NH₃⁹⁺ as an even chain: a lower bound from the local energy, built term by term

An electron moves around these fixed nuclei, with positions (x, y, z) in bohr:
  1: charge 7 at (0, 0, −0.005)
  2: charge 1 at (0, 0, 0.275)
  3: charge 1 at (0, 0, 0.555)
  4: charge 1 at (0, 0, 0.835)
E is the ground-state energy. In atomic units, without the constant repulsion between the nuclei, H = −∇²/2 + V, where V is the sum over the nuclei of −(charge)/(distance from the nucleus). Write Δ for ∇².
A variational calculation with many Gaussians gives E ≈ −31.008 (computed). The task is to prove a lower bound without a basis set.

Terms that are alike share a coefficient, and are written as sums:
  Σ is over all the nuclei
  Σ_A is over nucleus 1
  Σ_B is over nucleus 2
  Σ_C is over nucleus 3
  Σ_D is over nucleus 4
  Σ_K is over the pair (1, 2), 0.28 apart
  Σ_L is over the pair (2, 3), 0.28 apart
  Σ_M is over the pair (3, 4), 0.28 apart
Inside a sum, a is the electron's distance from the first nucleus and b from the second. So |∇a| = 1 and Δa = 2/a, and c = ∇a·∇b is the cosine of the angle between the directions to the two nuclei. Also r² = x² + y² + z².

The local energy of φ = exp(−S) is
  W = Hφ/φ = V + ΔS/2 − |∇S|²/2.
For any state ψ, integration by parts gives ⟨ψ|H − W|ψ⟩ = ∫|∇ψ − ψ∇φ/φ|²/2 ≥ 0, so E ≥ inf W (Barta's inequality). Here S must be finite inside the region. It may have cusps, but no kink across a surface, which would add a delta function to W. W is concave in the coefficients of S, so optimizing them is a convex problem with one constraint for each configuration, and only a few constraints are active. Adding a multiple of f to S changes W at the rate Δf/2 − ∇S·∇f. It can raise the best bound by at most its coefficient times the sum of these rates, weighted by the active constraints' Lagrange multipliers. Limits are for ε → 0⁺. Where W diverges, the constraint is that its leading coefficient is not negative, and the rates are those of that coefficient. The rates use the printed coefficients. Multipliers and optimized values are only computed. The multipliers add up to 1, apart from those where W diverges, and negligible ones are left out. “Proved” means that W ≥ the bound was verified for all configurations by interval arithmetic on boxes, with 1/r as a coordinate far away, and with each pole bounded through its coefficient. Proved bounds are rounded down, and the gaps and their percentages come from the bounds and E as printed.

Start with S = α Σ_A(a) + β Σ_B(a) + γ Σ_C(a) + δ Σ_D(a), a product of orbitals on all the nuclei. W's poles at the nuclei must not be negative, so α ≥ 7, β ≥ 1, γ ≥ 1 and δ ≥ 1. But far away all the ∇a are parallel, so |∇S|² tends to at least 100, and the best bound is only −50. S needs each cusp only near its own nucleus.

Each new term comes from a scan of simple ones, with additive constants sized from the variational calculation. Every candidate in turn is added, with all the coefficients roughly optimized, and one is picked by how close its bound comes to the computed E, with a penalty for a long formula. The other candidates shown are sampled afterwards, favouring those that gain, but leaving out any that beat it or nearly tie. Pairs of the candidates shown are tried too, though some may be skipped. A pair is kept only if it looks clearly better than those tried that include the term picked and have no tiny coefficient. The search also tries dropping a term that it added earlier. These tries are reported only when they are adopted.

Round 1. About 290 candidates are tried for a term ηf, including these:
  f = Σ_K(ab/(0.05 + a + b)), Δf = Σ_K(2a/(b(0.05 + a + b)) + 2b/(a(0.05 + a + b)) + 2c/(0.05 + a + b) − 2a(2 + c)/(0.05 + a + b)² − 2b(2 + c)/(0.05 + a + b)² + 4ab(1 + c)/(0.05 + a + b)³).
  f = Σ_M((a − b)³), Δf = Σ_M(−6a²/b + 30a + 6b²/a − 30b − 12ac + 12bc).
  f = ln(2 Σ_A(exp(−8a)) + Σ_B(exp(−8a)) + Σ_C(exp(−8a)) + Σ_D(exp(−8a))).
  f = ln(10 Σ_A(exp(−4a)) + Σ_B(exp(−4a)) + Σ_C(exp(−4a)) + Σ_D(exp(−4a))).
With all the coefficients optimized again:
  f | best η | bound
  Σ_K(ab/(0.05 + a + b)) | 2.8 | −37.3
  Σ_M((a − b)³) | no gain (meaning under about 1% of what is left to gain)
  ln(2 Σ_A(exp(−8a)) + Σ_B(exp(−8a)) + Σ_C(exp(−8a)) + Σ_D(exp(−8a))) | −0.18 | −31.7
  ln(10 Σ_A(exp(−4a)) + Σ_B(exp(−4a)) + Σ_C(exp(−4a)) + Σ_D(exp(−4a))) | −1.1 | −31.4
Keep ln(10 Σ_A(exp(−4a)) + Σ_B(exp(−4a)) + Σ_C(exp(−4a)) + Σ_D(exp(−4a))), so that S = α Σ_A(a) + β Σ_B(a) + γ Σ_C(a) + δ Σ_D(a) + η ln(10 Σ_A(exp(−4a)) + Σ_B(exp(−4a)) + Σ_C(exp(−4a)) + Σ_D(exp(−4a))).
With η = −1.1, δ = −0.09, γ = 0.2, β = 0.07 and α = 2.86, E ≥ −31.44 is proved, which leaves a gap of 0.43 to the computed E.

Round 2. About 280 candidates are tried for a term ζf, including these:
  f = 1/Σ(a), for which, with m for the sum, ∇m = Σ((1)∇a), Δm = Σ(2/a) and Δf = 2|∇m|²/m³ − Δm/m².
  f = Σ_L(b/(0.5 + a)), Δf = Σ_L(2/(b(0.5 + a)) − 2b/(a(0.5 + a)²) − 2c/(0.5 + a)² + 2b/(0.5 + a)³).
  f = Σ_M(ln(0.03 + ab)), Δf = Σ_M(2a/(b(0.03 + ab)) + 2b/(a(0.03 + ab)) + 2c/(0.03 + ab) − a²/(0.03 + ab)² − b²/(0.03 + ab)² − 2abc/(0.03 + ab)²).
  f = ln(Σ(exp(−6a))), for which, with m for the sum, ∇m = Σ((−6 exp(−6a))∇a), Δm = Σ((36 − 12/a) exp(−6a)) and Δf = Δm/m − |∇m|²/m².
  f = Σ_B(a²/(0.5 + a)), Δf = Σ_B(6/(0.5 + a) − 6a/(0.5 + a)² + 2a²/(0.5 + a)³).
With all the coefficients optimized again:
  f | best ζ | bound
  1/Σ(a) | 0.22 | −31.17
  Σ_L(b/(0.5 + a)) | −0.61 | −31.40
  Σ_M(ln(0.03 + ab)) | −0.13 | −31.30
  ln(Σ(exp(−6a))) | −0.020 | −31.42
  Σ_B(a²/(0.5 + a)) | 1.1 | −31.21
Keep 1/Σ(a), so that S = α Σ_A(a) + β Σ_B(a) + γ Σ_C(a) + δ Σ_D(a) + η ln(10 Σ_A(exp(−4a)) + Σ_B(exp(−4a)) + Σ_C(exp(−4a)) + Σ_D(exp(−4a))) + ζ/Σ(a).
With ζ = 0.22, η = −1.2, δ = −0.15, γ = 0.236, β = 0.276 and α = 2.493, E ≥ −31.172 is proved, which leaves a gap of 0.16.
At the optimum, the active constraints are:
  (1) (0.12, 0, 0.13), 0.18 from nucleus 1: multiplier 0.381
  (2) (0.32, 0, 0.07), 0.33 from nucleus 1: multiplier 0.33
  (3) (0, 0, −0.13), 0.13 from nucleus 1: multiplier 0.28
  (4) (0, 0, 0.33), 0.055 from nucleus 2: multiplier 0.009
  (5) (ε, 0, −0.005), on nucleus 1: εW → α − 3.82η − 0.354ζ − 7 (to three digits), multiplier 1.5

Round 3. About 280 candidates are tried for a term κf, including these:
  f = ln(Σ_A(exp(−15a)) + 0.5 Σ_B(exp(−15a)) + Σ_C(exp(−15a)) + Σ_D(exp(−15a))).
  f = Σ_B(ln(0.05 + a)), Δf = Σ_B(2/(a(0.05 + a)) − 1/(0.05 + a)²).
  f = ln(Σ_A(exp(−6a)) + 0.1 Σ_B(exp(−6a)) + Σ_C(exp(−6a)) + Σ_D(exp(−6a))).
  f = Σ_K(ln(a + b)), Δf = Σ_K(2/(a(a + b)) + 2/(b(a + b)) − 2(1 + c)/(a + b)²).
  f = ln(Σ_A(exp(−15a)) + 30 Σ_B(exp(−15a)) + Σ_C(exp(−15a)) + Σ_D(exp(−15a))).
With all the coefficients optimized again:
  f | rates at (1), (2), (3), (4), (5) | weighted sum | best κ | bound
  ln(Σ_A(exp(−15a)) + 0.5 Σ_B(exp(−15a)) + Σ_C(exp(−15a)) + Σ_D(exp(−15a))) | 40, 70, −7.3, −120, −15 | 13 | 0.0036 | −31.137
  Σ_B(ln(0.05 + a)) | 14.8, −9.20, −13.4, 69.0, 0 | −0.53 | −0.0092 | −31.165
  ln(Σ_A(exp(−6a)) + 0.1 Σ_B(exp(−6a)) + Σ_C(exp(−6a)) + Σ_D(exp(−6a))) | 6.0, 25, −1.1, −25, −5.7 | 1.5 | 0.060 | −31.126
  Σ_K(ln(a + b)) | 6.5, −13, −16, 9.5, 3.6 | −0.81 | −0.0060 | −31.166
  ln(Σ_A(exp(−15a)) + 30 Σ_B(exp(−15a)) + Σ_C(exp(−15a)) + Σ_D(exp(−15a))) | −72, 48, 18, −180, −10 | −23 | −0.0017 | −31.135
Keep ln(Σ_A(exp(−6a)) + 0.1 Σ_B(exp(−6a)) + Σ_C(exp(−6a)) + Σ_D(exp(−6a))), so that S = α Σ_A(a) + β Σ_B(a) + γ Σ_C(a) + δ Σ_D(a) + η ln(10 Σ_A(exp(−4a)) + Σ_B(exp(−4a)) + Σ_C(exp(−4a)) + Σ_D(exp(−4a))) + ζ/Σ(a) + κ ln(Σ_A(exp(−6a)) + 0.1 Σ_B(exp(−6a)) + Σ_C(exp(−6a)) + Σ_D(exp(−6a))).
With κ = 0.06, ζ = 0.21, η = −1.4, δ = −0.18, γ = 0.28, β = 0.228 and α = 2.066, E ≥ −31.131 is proved, which leaves a gap of 0.12.
At the optimum, the active constraints are:
  (1) (0.29, 0, 0.16), 0.31 from nucleus 2: multiplier 0.42
  (2) (0, 0, −0.103), 0.098 from nucleus 1: multiplier 0.36
  (3) (0, 0, 0.09), 0.095 from nucleus 1: multiplier 0.2
  (4) (0, 0, 0.36), 0.085 from nucleus 2: multiplier 0.02

Round 4. About 270 candidates are tried for a term νf, including these:
  f = Σ_L((a − b)²), Δf = Σ_L(12 − 4a/b − 4b/a − 4c).
  f = Σ_K(1/(0.1 + ab)), Δf = Σ_K(−2a/(b(0.1 + ab)²) − 2b/(a(0.1 + ab)²) − 2c/(0.1 + ab)² + 2a²/(0.1 + ab)³ + 2b²/(0.1 + ab)³ + 4abc/(0.1 + ab)³).
  f = ln(Σ_A(exp(−4a)) + Σ_B(exp(−4a)) + Σ_C(exp(−4a)) + 30 Σ_D(exp(−4a))).
  f = z²/(0.01 + r²), Δf = 2/(0.01 + r²) − 14z²/(0.01 + r²)² + 8r²z²/(0.01 + r²)³.
  f = Σ_L((a − b)²/(a + b)²), Δf = Σ_L(4(a − b)/(a(a + b)²) − 4(a − b)/(b(a + b)²) + 4(1 − c)/(a + b)² − 4(a − b)²/(a(a + b)³) − 4(a − b)²/(b(a + b)³) + 12(1 + c)(a − b)²/(a + b)⁴).
One more from the sample is left out, because its weighted sum of rates is unreliable.
With all the coefficients optimized again:
  f | rates at (1), (2), (3), (4) | weighted sum | best ν | bound
  Σ_L((a − b)²) | 1.10, −0.630, −1.82, 5.20 | −0.025 | no gain
  Σ_K(1/(0.1 + ab)) | 69, 4.1, −60, −73 | 17 | 0.00087 | −31.120
  ln(Σ_A(exp(−4a)) + Σ_B(exp(−4a)) + Σ_C(exp(−4a)) + 30 Σ_D(exp(−4a))) | 0.73, 9.8, −24, −26 | −1.5 | −0.022 | −31.104
  z²/(0.01 + r²) | 3.1, −110, −110, −17 | −61 | −0.0011 | −31.093
  Σ_L((a − b)²/(a + b)²) | 2.72, 1.74, −10.5, 47.8 | 0.62 | 0.013 | −31.122
Keep z²/(0.01 + r²), so that S = α Σ_A(a) + β Σ_B(a) + γ Σ_C(a) + δ Σ_D(a) + η ln(10 Σ_A(exp(−4a)) + Σ_B(exp(−4a)) + Σ_C(exp(−4a)) + Σ_D(exp(−4a))) + ζ/Σ(a) + κ ln(Σ_A(exp(−6a)) + 0.1 Σ_B(exp(−6a)) + Σ_C(exp(−6a)) + Σ_D(exp(−6a))) + νz²/(0.01 + r²).
With ν = −0.001, κ = 0.07, ζ = 0.21, η = −1.42, δ = −0.2, γ = 0.34, β = 0.189 and α = 2.0463, E ≥ −31.097 is proved, which leaves a gap of 0.089.
At the optimum, the active constraints are:
  (1) (0.143, 0, −0.052), 0.15 from nucleus 1: multiplier 0.5
  (2) (0.075, 0, 0.105), 0.13 from nucleus 1: multiplier 0.22
  (3) (0.41, 0, 0.18), 0.42 from nucleus 2: multiplier 0.2
  (4) (0, 0, 0.35), 0.075 from nucleus 2: multiplier 0.04
  (5) (0, 0, −0.027), 0.022 from nucleus 1: multiplier 0.03
  (6) (0.09, 0, −0.02), 0.091 from nucleus 1: multiplier 0.01

Round 5. About 260 candidates are tried for a term τf, including these:
  f = Σ_L(ln(a + b)), Δf = Σ_L(2/(a(a + b)) + 2/(b(a + b)) − 2(1 + c)/(a + b)²).
  f = Σ_K((a − b)³), Δf = Σ_K(−6a²/b + 30a + 6b²/a − 30b − 12ac + 12bc).
  f = 1/Σ(1/(0.1 + a)), for which, with m for the sum, ∇m = Σ((−1/(0.1 + a)²)∇a), Δm = Σ(2/(0.1 + a)³ − 2/(a(0.1 + a)²)) and Δf = 2|∇m|²/m³ − Δm/m².
  f = Σ_L(ln(0.1 + (a − b)²)), Δf = Σ_L(4(a − b)/(a(0.1 + (a − b)²)) − 4(a − b)/(b(0.1 + (a − b)²)) + 4(1 − c)/(0.1 + (a − b)²) + 8(a − b)²(c − 1)/(0.1 + (a − b)²)²).
  f = Σ_K(ab/(0.5 + a + b)), Δf = Σ_K(2a/(b(0.5 + a + b)) + 2b/(a(0.5 + a + b)) + 2c/(0.5 + a + b) − 2a(2 + c)/(0.5 + a + b)² − 2b(2 + c)/(0.5 + a + b)² + 4ab(1 + c)/(0.5 + a + b)³).
One more from the sample is left out, because its weighted sum of rates is unreliable.
With all the coefficients optimized again:
  f | rates at (1), (2), (3), (4), (5), (6) | weighted sum | best τ | bound
  Σ_L(ln(a + b)) | −7.0, 18, −7.5, 65, −14, −3.8 | 1.1 | 0.018 | −31.083
  Σ_K((a − b)³) | −0.197, −0.543, 0.0326, −2.47, 9.91, −0.143 | −0.014 | no gain
  1/Σ(1/(0.1 + a)) | −0.713, 0.401, −0.954, 1.01, 13.7, 0.373 | −0.0040 | no gain
  Σ_L(ln(0.1 + (a − b)²)) | −0.54, −5.8, 6.2, 33, −5.0, −1.9 | 0.85 | 0.077 | −31.067
  Σ_K(ab/(0.5 + a + b)) | −0.408, 0.435, −1.86, 2.58, 13.8, 1.05 | 0.047 | no gain
Keep Σ_L(ln(0.1 + (a − b)²)), so that S = α Σ_A(a) + β Σ_B(a) + γ Σ_C(a) + δ Σ_D(a) + η ln(10 Σ_A(exp(−4a)) + Σ_B(exp(−4a)) + Σ_C(exp(−4a)) + Σ_D(exp(−4a))) + ζ/Σ(a) + κ ln(Σ_A(exp(−6a)) + 0.1 Σ_B(exp(−6a)) + Σ_C(exp(−6a)) + Σ_D(exp(−6a))) + νz²/(0.01 + r²) + τ Σ_L(ln(0.1 + (a − b)²)).
With τ = 0.077, ν = −0.0015, κ = 0.07, ζ = 0.22, η = −1.385, δ = −0.07, γ = −0.07, β = 0.4821 and α = 2.1831, E ≥ −31.069 is proved, which leaves a gap of 0.061.

In all, S = 2.1831 Σ_A(a) + 0.4821 Σ_B(a) − 0.07 Σ_C(a) − 0.07 Σ_D(a) − 1.385 ln(10 Σ_A(exp(−4a)) + Σ_B(exp(−4a)) + Σ_C(exp(−4a)) + Σ_D(exp(−4a))) + 0.22/Σ(a) + 0.07 ln(Σ_A(exp(−6a)) + 0.1 Σ_B(exp(−6a)) + Σ_C(exp(−6a)) + Σ_D(exp(−6a))) − 0.0015z²/(0.01 + r²) + 0.077 Σ_L(ln(0.1 + (a − b)²))
gives E ≥ −31.069. The gap is 0.20% of the binding energy, −E.